From DQ towards DQG, one inequality at a time: difluoramine (NHF₂), (4e, 4o)

The model geometry is Cs, with these bond lengths in Å: each N–F 1.37; N–H 1.03. Angles: F1–N–F2 104°, H–N–F1 101°. H is the Coulomb Hamiltonian of 4 electrons in the 4 natural orbitals of a ¹A′ CASSCF/cc-pVDZ solution, with 11 inner orbitals (7 a′, 4 a″) kept full. This finite model is defined by its integrals in double precision, and its lower bounds say nothing about the continuum.

Orbitals (Cs labels; main atomic weights):
1 (a′): σ(N–F); F 2p 59%, N 2p 37%
2 (a″): σ(N–F); F 2p 68%, N 2p 31%
3 (a′): σ*(N–F); N 2p 39%, F 2p 36%
4 (a″): σ*(N–F); N 2p 60%, F 2p 29%

The determinant Φ with occupations |2200⟩ lies at −253.7589 hartree. E is H's lowest singlet eigenvalue, in millihartree (mEh) from there, and −E will be called the correlation energy. Starting from the DQ lower bound, how much does each short violated inequality of type G buy?

Energy bounds are rounded outwards (lower ones down, upper ones up). The gaps and percentages that follow come from the printed numbers.

⟨H⟩ is linear in the one- and two-electron density matrices (the moments), so its minimum under conditions that every state obeys is a lower bound, here certified in interval arithmetic. The minimizing moments are called the optimum. With annihilators a, occupations n = a†a and their total N, ⟨B†B⟩ ≥ 0 for any linear combination B of monomials aa (D), a†a† (Q) or a†a (G). The moments are spin-invariant, and obey the sum rules ⟨X(N − 4)⟩ = ⟨XS_z⟩ = 0 for X = 1 or a†a.

Full CI (12 ¹A′ functions) gives a state Ψ with the leading weights |2200⟩ 0.958, |1111⟩ 0.019, |0220⟩ 0.0088, |2002⟩ 0.0066, |2020⟩ 0.0048, |0202⟩ 0.0020 and occupations 1.958, 1.957, 0.047, 0.037. Ψ proves E ≤ −73.726 and is numerically exact, so a lower bound's gap to that is its own slack. DQ gives E ≥ −134.1, a gap of 82% of the correlation energy, and DQG gives E ≥ −74.862 (1.5%, in 0.04 s). Each step below finds a few monomials that expose a violation in the last optimum, imposes the condition on all their combinations (a small block of its matrix), and minimizes again. Progress is given as a share of the way from DQ to DQG. Moments are uncertified, and those of the DQ optimum include the occupations 1.932, 1.931, 0.068, 0.069.

Step 1. The optimum violates G on orbitals 1, 2 [σ(N–F)]. Take B₁ = a†₂↑a₁↓ and B₂ = a†₁↑a₂↓.
rounded mean of | Ψ | DQ
B₁†B₁ = n₁↓(1−n₂↑) = n₁↓ − n₁↓n₂↑ | 0.012 | −0.004
B₂†B₂ = (1−n₁↑)n₂↓ = n₂↓ − n₁↑n₂↓ | 0.011 | −0.004
B₁†B₂ = a†₁↓a₂↑a†₁↑a₂↓ = −a†₁↑a†₁↓a₂↓a₂↑ | −0.010 | −0.018
The last column's −0.004 for B₁ is already impossible, and the cross term makes it worse. For B = B₁ + B₂, ⟨B†B⟩ = −0.004 − 0.004 − 2×0.018 = −0.044, against 0.003 in Ψ. Then E ≥ −129.7, up by 4.4, and 7.4% of the way.

Step 2. The optimum violates G on orbitals 1, 2 [σ(N–F)] and 3, 4 [σ*(N–F)]. Take B₁ = a†₃↓a₁↓, B₂ = a†₄↑a₂↑ and B₃ = a†₁↑a₃↑.
rounded mean of | Ψ | after step 1
B₁†B₁ = n₁↓(1−n₃↓) = n₁↓ − n₁↓n₃↓ | 0.970 | 0.964
B₂†B₂ = n₂↑(1−n₄↑) = n₂↑ − n₂↑n₄↑ | 0.973 | 0.963
B₃†B₃ = (1−n₁↑)n₃↑ = n₃↑ − n₁↑n₃↑ | 0.015 | 0.036
B₁†B₂ = a†₁↓a₃↓a†₄↑a₂↑ = −a†₁↓a†₄↑a₃↓a₂↑ | −0.002 | 0.000
B₁†B₃ = a†₁↓a₃↓a†₁↑a₃↑ = a†₁↑a†₁↓a₃↓a₃↑ | −0.093 | −0.187
B₂†B₃ = a†₂↑a₄↑a†₁↑a₃↑ = a†₁↑a†₂↑a₄↑a₃↑ | 0.011 | 0.187
For B = B₁ − B₂ + 4B₃, the last column gives ⟨B†B⟩ = 0.964 + 0.963 + 16×0.036 − 2×0.000 − 8×0.187 − 8×0.187 = −0.489, against 1.355 in Ψ. Then E ≥ −110.5, up by 19.2, and 40% of the way.

Step 3. The optimum violates G on orbitals 1, 2 [σ(N–F)] and 3, 4 [σ*(N–F)]. Take B₁ = a†₄↓a₂↓, B₂ = a†₃↓a₁↓ and B₃ = a†₂↑a₄↑.
rounded mean of | Ψ | after step 2
B₁†B₁ = n₂↓(1−n₄↓) = n₂↓ − n₂↓n₄↓ | 0.973 | 0.969
B₂†B₂ = n₁↓(1−n₃↓) = n₁↓ − n₁↓n₃↓ | 0.970 | 0.969
B₃†B₃ = (1−n₂↑)n₄↑ = n₄↑ − n₂↑n₄↑ | 0.013 | 0.031
B₁†B₂ = a†₂↓a₄↓a†₃↓a₁↓ = −a†₂↓a†₃↓a₄↓a₁↓ | −0.013 | −0.010
B₁†B₃ = a†₂↓a₄↓a†₂↑a₄↑ = a†₂↑a†₂↓a₄↓a₄↑ | −0.081 | −0.145
B₂†B₃ = a†₁↓a₃↓a†₂↑a₄↑ = a†₁↓a†₂↑a₄↑a₃↓ | 0.074 | 0.159
For B = B₁ − B₂ + 5B₃, the last column gives ⟨B†B⟩ = 0.969 + 0.969 + 25×0.031 + 2×0.010 − 10×0.145 − 10×0.159 = −0.307, against 0.744 in Ψ. Then E ≥ −103.4, up by 7.1, and 52% of the way.

Step 4. The optimum violates G on orbitals 1 [σ(N–F)] and 4 [σ*(N–F)]. Take B₁ = a†₄↑a₄↓ and B₂ = a†₁↑a₁↓.
rounded mean of | Ψ | after step 3
B₁†B₁ = (1−n₄↑)n₄↓ = n₄↓ − n₄↑n₄↓ | 0.0096 | 0.0010
B₂†B₂ = (1−n₁↑)n₁↓ = n₁↓ − n₁↑n₁↓ | 0.0096 | 0.0002
B₁†B₂ = a†₄↓a₄↑a†₁↑a₁↓ = a†₁↑a†₄↓a₄↑a₁↓ | 0.0013 | 0.0042
In the last column the cross term's size exceeds the Cauchy–Schwarz limit √(0.0010×0.0002) = 0.0004. For B = B₁ − B₂, ⟨B†B⟩ = 0.0010 + 0.0002 − 2×0.0042 = −0.0072, against 0.0166 in Ψ. Then E ≥ −103.2, up by 0.2, and 52% of the way.

Step 5. The optimum violates G on orbitals 1, 2 [σ(N–F)] and 3, 4 [σ*(N–F)]. Take B₁ = a†₃↓a₁↓, B₂ = a†₄↓a₂↓ and B₃ = a†₁↑a₃↑.
rounded mean of | Ψ | after step 4
B₁†B₁ = n₁↓(1−n₃↓) = n₁↓ − n₁↓n₃↓ | 0.970 | 0.970
B₂†B₂ = n₂↓(1−n₄↓) = n₂↓ − n₂↓n₄↓ | 0.973 | 0.970
B₃†B₃ = (1−n₁↑)n₃↑ = n₃↑ − n₁↑n₃↑ | 0.015 | 0.030
B₁†B₂ = a†₁↓a₃↓a†₄↓a₂↓ = −a†₁↓a†₄↓a₃↓a₂↓ | −0.013 | −0.008
B₁†B₃ = a†₁↓a₃↓a†₁↑a₃↑ = a†₁↑a†₁↓a₃↓a₃↑ | −0.093 | −0.121
B₂†B₃ = a†₂↓a₄↓a†₁↑a₃↑ = a†₁↑a†₂↓a₄↓a₃↑ | 0.074 | 0.144
For B = B₁ − B₂ + 6B₃, the last column gives ⟨B†B⟩ = 0.970 + 0.970 + 36×0.030 + 2×0.008 − 12×0.121 − 12×0.144 = −0.144, against 0.505 in Ψ. Then E ≥ −100.9, up by 2.3, and 56% of the way.

Step 6. The optimum violates G on orbitals 1, 2 [σ(N–F)] and 3, 4 [σ*(N–F)]. Take B₁ = a†₃↑a₁↑, B₂ = a†₃↓a₁↓ and B₃ = a†₂↑a₄↑.
rounded mean of | Ψ | after step 5
B₁†B₁ = n₁↑(1−n₃↑) = n₁↑ − n₁↑n₃↑ | 0.970 | 0.970
B₂†B₂ = n₁↓(1−n₃↓) = n₁↓ − n₁↓n₃↓ | 0.970 | 0.970
B₃†B₃ = (1−n₂↑)n₄↑ = n₄↑ − n₂↑n₄↑ | 0.013 | 0.029
B₁†B₂ = a†₁↑a₃↑a†₃↓a₁↓ = −a†₁↑a†₃↓a₃↑a₁↓ | 0.002 | 0.001
B₁†B₃ = a†₁↑a₃↑a†₂↑a₄↑ = a†₁↑a†₂↑a₄↑a₃↑ | 0.011 | 0.139
B₂†B₃ = a†₁↓a₃↓a†₂↑a₄↑ = a†₁↓a†₂↑a₄↑a₃↓ | 0.074 | 0.141
For B = B₁ + B₂ − 6B₃, the last column gives ⟨B†B⟩ = 0.970 + 0.970 + 36×0.029 + 2×0.001 − 12×0.139 − 12×0.141 = −0.374, against 1.392 in Ψ. Then E ≥ −99.8, up by 1.1, and 58% of the way.

Step 7. The optimum violates G on orbitals 2 [σ(N–F)] and 3 [σ*(N–F)]. Take B₁ = a†₂↑a₂↓ and B₂ = a†₃↑a₃↓.
rounded mean of | Ψ | after step 6
B₁†B₁ = (1−n₂↑)n₂↓ = n₂↓ − n₂↑n₂↓ | 0.0096 | −0.0003
B₂†B₂ = (1−n₃↑)n₃↓ = n₃↓ − n₃↑n₃↓ | 0.0096 | −0.0006
B₁†B₂ = a†₂↓a₂↑a†₃↑a₃↓ = a†₂↓a†₃↑a₃↓a₂↑ | 0.0013 | 0.0027
The last column's −0.0006 for B₂ is already impossible, and the cross term makes it worse. For B = B₁ − B₂, ⟨B†B⟩ = −0.0003 − 0.0006 − 2×0.0027 = −0.0063, against 0.0166 in Ψ. Then E ≥ −99.7, up by 0.1, and 58% of the way.

Step 8. The optimum violates G on orbitals 1, 2 [σ(N–F)] and 3, 4 [σ*(N–F)]. Take B₁ = a†₃↑a₂↓, B₂ = a†₄↑a₁↓ and B₃ = a†₂↑a₃↓.
rounded mean of | Ψ | after step 7
B₁†B₁ = n₂↓(1−n₃↑) = n₂↓ − n₂↓n₃↑ | 0.9657 | 0.9632
B₂†B₂ = n₁↓(1−n₄↑) = n₁↓ − n₁↓n₄↑ | 0.9685 | 0.9629
B₃†B₃ = (1−n₂↑)n₃↓ = n₃↓ − n₂↑n₃↓ | 0.0107 | 0.0217
B₁†B₂ = a†₂↓a₃↑a†₄↑a₁↓ = −a†₂↓a†₄↑a₃↑a₁↓ | −0.0084 | −0.0009
B₁†B₃ = a†₂↓a₃↑a†₂↑a₃↓ = −a†₂↑a†₂↓a₃↓a₃↑ | 0.0687 | 0.0886
B₂†B₃ = a†₁↓a₄↑a†₂↑a₃↓ = −a†₁↓a†₂↑a₄↑a₃↓ | −0.0737 | −0.1288
For B = B₁ − B₂ − 8B₃, the last column gives ⟨B†B⟩ = 0.9632 + 0.9629 + 64×0.0217 + 2×0.0009 − 16×0.0886 − 16×0.1288 = −0.1617, against 0.3574 in Ψ. Then E ≥ −99.5, up by 0.2, and 58% of the way.

Step 9. The optimum violates G on orbitals 1, 2 [σ(N–F)] and 3, 4 [σ*(N–F)]. Take B₁ = a†₁↑a₂↑, B₂ = a†₂↓a₁↓ and B₃ = a†₃↓a₄↓.
rounded mean of | Ψ | after step 8
B₁†B₁ = (1−n₁↑)n₂↑ = n₂↑ − n₁↑n₂↑ | 0.0202 | 0.0065
B₂†B₂ = n₁↓(1−n₂↓) = n₁↓ − n₁↓n₂↓ | 0.0209 | 0.0059
B₃†B₃ = (1−n₃↓)n₄↓ = n₄↓ − n₃↓n₄↓ | 0.0181 | 0.0059
B₁†B₂ = a†₂↑a₁↑a†₂↓a₁↓ = a†₂↑a†₂↓a₁↓a₁↑ | 0.0101 | 0.0062
B₁†B₃ = a†₂↑a₁↑a†₃↓a₄↓ = a†₂↑a†₃↓a₄↓a₁↑ | 0.0111 | 0.0053
B₂†B₃ = a†₁↓a₂↓a†₃↓a₄↓ = a†₁↓a†₃↓a₄↓a₂↓ | 0.0072 | 0.0000
For B = B₁ − B₂ − B₃, the last column gives ⟨B†B⟩ = 0.0065 + 0.0059 + 0.0059 − 2×0.0062 − 2×0.0053 + 2×0.0000 = −0.0047, against 0.0312 in Ψ. Then E ≥ −99.3, up by 0.2, and 59% of the way.

Step 10. The optimum violates G on orbitals 1, 2 [σ(N–F)] and 3, 4 [σ*(N–F)]. Take B₁ = a†₄↓a₃↓, B₂ = a†₁↑a₂↑ and B₃ = a†₂↓a₁↓.
rounded mean of | Ψ | after step 9
B₁†B₁ = n₃↓(1−n₄↓) = n₃↓ − n₃↓n₄↓ | 0.0230 | 0.0075
B₂†B₂ = (1−n₁↑)n₂↑ = n₂↑ − n₁↑n₂↑ | 0.0202 | 0.0075
B₃†B₃ = n₁↓(1−n₂↓) = n₁↓ − n₁↓n₂↓ | 0.0209 | 0.0066
B₁†B₂ = a†₃↓a₄↓a†₁↑a₂↑ = a†₁↑a†₃↓a₄↓a₂↑ | 0.0084 | 0.0017
B₁†B₃ = a†₃↓a₄↓a†₂↓a₁↓ = a†₂↓a†₃↓a₄↓a₁↓ | 0.0129 | 0.0070
B₂†B₃ = a†₂↑a₁↑a†₂↓a₁↓ = a†₂↑a†₂↓a₁↓a₁↑ | 0.0101 | 0.0050
For B = 2B₁ + B₂ − 2B₃, the last column gives ⟨B†B⟩ = 4×0.0075 + 0.0075 + 4×0.0066 + 4×0.0017 − 8×0.0070 − 4×0.0050 = −0.0053, against 0.0858 in Ψ. Then E ≥ −99.0, up by 0.3, and 59% of the way.

Some later steps, taken in the same way:
step | type | the block's lowest eigenvalue | E ≥ | of the way | gap over −E
15 | G | −0.00010 | −99.0 | 59% | 34%
17 | G | −0.000041 | −98.9 | 59% | 34%

At step 10, withdrawing the block of step 1, 2, 3, 4, 5, 6, 7, 8, 9 or 10 would cost 0.3, under 0.1, 2.5, under 0.1, 3.5, 0.4, 0.1, 0.2, under 0.1 or 0.3 mEh. After step 17 the search finds nothing more to add. After step 17, the whole matrix still has an eigenvalue of −0.075 in G.